Building Bazley's bound for ¹Σg⁺, ³Σu⁺ and ¹Σu⁺ in LiH₂³⁺ (line, R = 0.8 bohr)

Two electrons move in the continuum around fixed nuclei: H(1), Li and H(2) lie on a line in that order, with spacing R, where R = 0.8. In atomic units Ĥ = h₁ + h₂ + 1/r₁₂, with h = −∇²/2 − 1/r_H(1) − 3/r_Li − 1/r_H(2). Energies omit the nuclear repulsion, 2·3/0.8 + 1/1.6 = 8.125. The point group is D∞h, of whose rotations about the z axis only multiples of 45° are used to sort the states. In each of the sectors ¹Σg⁺ (totally symmetric), ³Σu⁺ (transforming like z) and ¹Σu⁺, the levels are E₀ ≤ E₁ ≤ …, with each multiplet counted once. Which configurations carry the lower bound on E₀?

Bounds are rounded outwards (lower ones down, upper ones up). Gaps and percentages come from the printed numbers.

The states of h below −0.64 are counted by the eigenvalues above 1 of its Birman–Schwinger kernel. Expanding that in 1950 Sturmians, with a bound on the rest, shows that eigenvalue number 31 is at most 0.911, so there are only 30: 6×σg + 4×σu + 4×πu + 2×πg + 2×δg + δu + φu. Gaussian orbitals |i⟩ approximate those, and 3×σu + 3×σg + 2×πu + πg + δg more, marked °, allow for correlation. Bounds on their residuals prove h ≥ Σ eᵢ|i⟩⟨i| − 0.64(1 − P), where P projects on all 44. These are the main ones used below, with their radius about the centre of charge, their mean inverse distance from each kind of centre (which shows where they sit) and their e:

orbital | √⟨r²⟩ | ⟨1/r_H(1)⟩ | ⟨1/r_Li⟩ | e
1σg | 0.554 | 1.26 | 3.05 | −6.972
1σu | 1.14 | 1.30 | 1.12 | −3.295
2σg | 1.59 | 0.82 | 1.11 | −2.494
3σg | 2.1 | 0.70 | 0.62 | −1.537
2σu | 2.7 | 0.53 | 0.51 | −1.388
4σg | 3.3 | 0.41 | 0.50 | −1.187
3σu | 3.7 | 0.33 | 0.33 | −0.801
4σu | 5.0 | 0.30 | 0.29 | −0.775
6σg | 5.7 | 0.25 | 0.29 | −0.694
5σu° | 3.1 | 0.91 | 0.61 | −0.258
7σg° | 3.0 | 1.09 | 0.75 | −0.237
8σg° | 2.4 | 0.92 | 1.17 | −0.020
6σu° | 1.6 | 1.25 | 0.97 | 0.223
7σu° | 0.97 | 1.57 | 2.06 | 3.622
9σg° | 0.93 | 1.32 | 4.53 | 4.335

Without repulsion a configuration has its bare energy, the sum of its e. A state with an electron outside P is only known to lie above −6.972 − 0.64 = −7.612, a ceiling on every bound from these orbitals. Bazley's projection restores part of the repulsion: by Cauchy–Schwarz, 1/r₁₂ is at least the operator that is (Q r₁₂ Q)⁻¹ on a set Q of configurations and 0 elsewhere, so that replacement lowers every level. A bound is set either by an eigenvalue of the matrix inside Q or by something left outside. Q starts from the lowest configuration. Each later step adds the lowest one outside if that holds the bound down, and otherwise the one that gains most at that step. The first few give a certificate: with their bare energies D on a diagonal and a rounded matrix M ≥ Q r₁₂ Q, completing squares in D + M⁻¹ − x leaves as many negative ones as there are eigenvalues below x. That is done with the exact M⁻¹ and shown rounded, without terms under 0.0005, and rounding M and x can leave it a little below the table's row for the same configurations. The conclusions use each table's last row, and not these short certificates.

¹Σg⁺ has 9·10/2 (σg⊗σg) + 7·8/2 (σu⊗σu) + 6·7/2 (πu⊗πu) + 3·4/2 (πg⊗πg) + 3·4/2 (δg⊗δg) + 1·2/2 (δu⊗δu) + 1·2/2 (φu⊗φu) = 108 configurations. From above, 128 correlated Gaussians give −12.1551, which leaves 1.7889 to recover from bare (1σg)².

added to Q | its bare energy | bound set by | E₀ ≥ | recovered
(1σg)² | −6.972 − 6.972 = −13.944 | Q's matrix | −12.522 | 79.5%
1σg 2σg | −6.972 − 2.494 = −9.466 | Q's matrix | −12.463 | 82.8%
1σg 9σg° | −6.972 + 4.335 = −2.637 | Q's matrix | −12.443 | 83.9%
1σg 8σg° | −6.972 − 0.020 = −6.992 | Q's matrix | −12.427 | 84.8%
1σg 4σg | −6.972 − 1.187 = −8.159 | Q's matrix | −12.405 | 86.0%
1σg 6σg | −6.972 − 0.694 = −7.666 | Q's matrix | −12.386 | 87.1%
1σg 7σg° | −6.972 − 0.237 = −7.209 | Q's matrix | −12.373 | 87.8%
all 108 |  | Q's matrix | −12.255 | 94.4%

For the first three, with x = −12.446:

rows of M | rows of M⁻¹, to four decimals | diagonal of D + M⁻¹ − x
0.704  −0.229  −0.074 | 1.5167  0.2406  0.1711 | 0.0187
−0.229  1.536  −0.130 | 0.2406  0.6979  0.1294 | 3.6779
−0.074  −0.130  0.839 | 0.1711  0.1294  1.2270 | 11.0360

The quadratic form is about 11.036(v₃ + 0.015v₁ + 0.012v₂)² + 3.676(v₂ + 0.065v₁)² + 0.0006v₁². Outside Q nothing is below 1σg 3σg at −8.509, so E₀ ≥ −12.446, against the table's −12.443.

³Σu⁺ has 9·7 (σg⊗σu) + 6·3 (πu⊗πg) + 3·1 (δg⊗δu) = 84 configurations. From above, 256 correlated Gaussians give −9.3731, which leaves 0.8939 to recover from bare 1σg 1σu.

added to Q | its bare energy | bound set by | E₀ ≥ | recovered
1σg 1σu | −6.972 − 3.295 = −10.267 | Q's matrix | −9.475 | 88.6%
1σu 2σg | −3.295 − 2.494 = −5.789 | Q's matrix | −9.459 | 90.4%
1σg 2σu | −6.972 − 1.388 = −8.360 | Q's matrix | −9.445 | 92.0%
1σg 5σu° | −6.972 − 0.258 = −7.230 | Q's matrix | −9.439 | 92.6%
1σg 4σu | −6.972 − 0.775 = −7.747 | Q's matrix | −9.432 | 93.4%
1σg 7σu° | −6.972 + 3.622 = −3.350 | Q's matrix | −9.427 | 94.0%
1σg 6σu° | −6.972 + 0.223 = −6.749 | Q's matrix | −9.424 | 94.3%
all 84 |  | Q's matrix | −9.382 | 99.0%

For the first three, with x = −9.447:

rows of M | rows of M⁻¹, to four decimals | diagonal of D + M⁻¹ − x
1.264  −0.248  −0.276 | 0.8284  0.0962  0.0842 | 0.0084
−0.248  2.069  0.075 | 0.0962  0.4950  −0.0040 | 4.1530
−0.276  0.075  2.629 | 0.0842  −0.0040  0.3893 | 1.4763

The quadratic form is about 4.153(v₂ + 0.023v₁ − 0.001v₃)² + 1.476(v₃ + 0.057v₁)² + 0.0014v₁². Outside Q nothing is below 1σg 3σu at −7.773, so E₀ ≥ −9.447, against the table's −9.445.

¹Σu⁺ has 9·7 (σg⊗σu) + 6·3 (πu⊗πg) + 3·1 (δg⊗δu) = 84 configurations. From above, 256 correlated Gaussians give −9.1620, which leaves 1.1050 to recover from bare 1σg 1σu.

added to Q | its bare energy | bound set by | E₀ ≥ | recovered
1σg 1σu | −6.972 − 3.295 = −10.267 | Q's matrix | −9.339 | 84.0%
1σg 2σu | −6.972 − 1.388 = −8.360 | Q's matrix | −9.312 | 86.4%
1σg 7σu° | −6.972 + 3.622 = −3.350 | Q's matrix | −9.294 | 88.1%
1σg 5σu° | −6.972 − 0.258 = −7.230 | Q's matrix | −9.274 | 89.9%
1σg 4σu | −6.972 − 0.775 = −7.747 | Q's matrix | −9.254 | 91.7%
1σg 6σu° | −6.972 + 0.223 = −6.749 | Q's matrix | −9.245 | 92.5%
1σu 3σg | −3.295 − 1.537 = −4.832 | Q's matrix | −9.240 | 92.9%
all 84 |  | Q's matrix | −9.199 | 96.7%

For the first three, with x = −9.295:

rows of M | rows of M⁻¹, to four decimals | diagonal of D + M⁻¹ − x
1.078  −0.331  −0.135 | 0.9898  0.1337  0.1682 | 0.0178
−0.331  2.612  −0.128 | 0.1337  0.4036  0.0778 | 1.3386
−0.135  −0.128  0.896 | 0.1682  0.0778  1.1525 | 7.0975

The quadratic form is about 7.098(v₃ + 0.024v₁ + 0.011v₂)² + 1.338(v₂ + 0.099v₁)² + 0.0008v₁². Outside Q nothing is below 1σg 3σu at −7.773, so E₀ ≥ −9.295, against the table's −9.294.

Taking out of the full Q every configuration with an orbital of one symmetry lowers the bounds by:

orbitals | ¹Σg⁺ | ³Σu⁺ | ¹Σu⁺
σg | 1.689 (to bare (1σg)²) | 0.885 (to bare 1σg 1σu) | 1.068 (to bare 1σg 1σu)
σu | 0.036 | 0.885 (to bare 1σg 1σu) | 1.068 (to bare 1σg 1σu)
πu | 0.052 | 0.010 | 0.021
πg | 0.002 | 0.010 | 0.021
δg | 0.001 | under 0.001 | under 0.001
δu | under 0.001 | under 0.001 | under 0.001
φu | under 0.001 | unused | unused

The full bounds took 35 s. In the vector that attains each (uncertified), the slack comes from the projected repulsion and from replacing h by e. Those two parts reach from the unrounded bound up to that vector's own true energy, and so need not add up to the gap to the Gaussians' upper bound. That gap is also given relative to the ionization energy (the ion's ground energy, from a separate trial function, less this level's upper bound: −6.971 + 12.155 = 5.184 for ¹Σg⁺, −6.971 + 9.373 = 2.402 for ³Σu⁺, −6.971 + 9.162 = 2.191 for ¹Σu⁺).

sector | leading weights | true − projected repulsion | ⟨h₁ + h₂⟩ − bare | gap
¹Σg⁺ | (1σg)² 0.985, 1σg 2σg 0.010, 1σg 4σg 0.0010 | 1.7084 − 1.6032 = 0.1052 | 0.0049 | 0.0999 (1.9%)
³Σu⁺ | 1σg 1σu 0.987, 1σg 2σu 0.0081, 1σg 5σu° 0.0011 | 0.8591 − 0.8517 = 0.0074 | 0.0032 | 0.0089 (0.37%)
¹Σu⁺ | 1σg 1σu 0.967, 1σg 2σu 0.023, 1σg 5σu° 0.0034 | 1.0266 − 0.9885 = 0.0381 | 0.0068 | 0.0370 (1.7%)